A stack of five layers of electrons

Fermions with the Coulomb interaction fill parallel planes, each with density 1/(πr_s²) and a neutralizing background in that plane, with no tunnelling. In Hartree units, we bound the ground-state energy per particle, ε, for d = 10, 20 and 50.

Layer | Height z | Charge | r_s | Flavours | Principal masses
1 | 0 | −1 | 15 | 2 | 1
2 | d | −1 | 30 | 2 | 2
3 | 2d | −1 | 20 | 2 | 5, 45
4 | 3d | −1 | 15 | 2 | 1
5 | 5d | −1 | 15 | 4 | 2, 4

Bounds on ε are rounded outwards (lower ones down, upper ones up). Gaps and the trial's gain come from the printed numbers.

A layer with ν flavours has kinetic energy at least t = 1/(ν m r_s²), and its Fermi sea has the exchange energy −8/(3π√ν r_s), with m the masses' geometric mean and exchange reduced by the ellipse. From above, each layer is independently a sea, a polarized sea or a crystal (a polarized determinant of Gaussians on a triangular lattice). Let x be its share of the particles.

Layer | Share x | t | Exchange | Best state | Kinetic | Potential
1 | 16/61 | 0.002222 | −0.0400 | crystal | 0.00890 | −0.06627
2 | 4/61 | 0.000278 | −0.0200 | crystal | 0.00212 | −0.03502
3 | 9/61 | 0.0000833 | −0.0279 | crystal | 0.00173 | −0.05365
4 | 16/61 | 0.002222 | −0.0400 | crystal | 0.00890 | −0.06627
5 | 16/61 | 0.000393 | −0.0281 | crystal | 0.00546 | −0.06939
So Σxt = 0.001299 and ε ≤ −0.0566.

From below (Onsager, Lieb–Narnhofer), smear each charge of layer i, and its background, over a ball of radius Rᵢ, and let zᵢⱼ be the layers' distances. By Newton's theorem that can only lower repulsion. The smeared energy is positive, once the self-energies 3x/(5R) are added. A sheet's potential is −2πn|z|, so unsmearing the backgrounds costs xᵢ⟨|zᵢⱼ + h − h′| − zᵢⱼ⟩/r_s,j² for each ordered pair of layers, h and h′ being heights in their balls. Within a layer that's 18xR/(35r_s²). For hollow shells 3/5 and 18/35 become 1/2 and 2/3.

d = 10 | 1 | 2 | 3 | 4 | 5
R | 14.9 | 14.8 | 14.2 | 13.8 | 15.7
R/r_s | 0.99 | 0.49 | 0.71 | 0.92 | 1.0
self-energy | 0.010562 | 0.002658 | 0.006234 | 0.011404 | 0.010024
own background | 0.008933 | 0.000555 | 0.002694 | 0.008274 | 0.009413
The overlap 3–4 (14.2 + 13.8 > 10) costs 0.001478, 1–2 (14.9 + 14.8 > 10) costs 0.000800, 2–3 (14.8 + 14.2 > 10) costs 0.000416, 4–5 (13.8 + 15.7 > 20) costs 0.000114, 1–3 (14.9 + 14.2 > 20) costs 0.000055 and 2–4 (14.8 + 13.8 > 20) costs 0.000020. So ε ≥ 0.001299 − 0.040882 − 0.029869 − 0.002883, which certifies −0.0724.

d = 20 | 1 | 2 | 3 | 4 | 5
R | 15.8 | 20.5 | 18.3 | 15.6 | 16.2
R/r_s | 1.1 | 0.68 | 0.92 | 1.0 | 1.1
self-energy | 0.009961 | 0.001919 | 0.004837 | 0.010088 | 0.009715
own background | 0.009473 | 0.000768 | 0.003471 | 0.009353 | 0.009712
The overlap 3–4 (18.3 + 15.6 > 20) costs 0.000232, 1–2 (15.8 + 20.5 > 20) costs 0.000171 and 2–3 (20.5 + 18.3 > 20) costs 0.000143. So ε ≥ 0.001299 − 0.036520 − 0.032777 − 0.000546, which certifies −0.0686.

d = 50 | 1 | 2 | 3 | 4 | 5
R | 16.2 | 32.4 | 21.6 | 16.2 | 16.2
R/r_s | 1.1 | 1.1 | 1.1 | 1.1 | 1.1
self-energy | 0.009715 | 0.001214 | 0.004098 | 0.009715 | 0.009715
own background | 0.009712 | 0.001214 | 0.004097 | 0.009712 | 0.009712
The overlap 2–3 costs less than 0.000001. So ε ≥ 0.001299 − 0.034457 − 0.034447 − 0.000001, which certifies −0.0677.

ε ≥ | d = 10 | d = 20 | d = 50
equal shells | −0.0756 (R = 11.7) | −0.0716 (R = 13.2) | −0.0712 (R = 13.8)
unequal shells | −0.0754 | −0.0713 | −0.0704
unequal balls | −0.0724 | −0.0686 | −0.0677
best gap/0.0579, the trial's gain over Σxt | 27% | 21% | 19%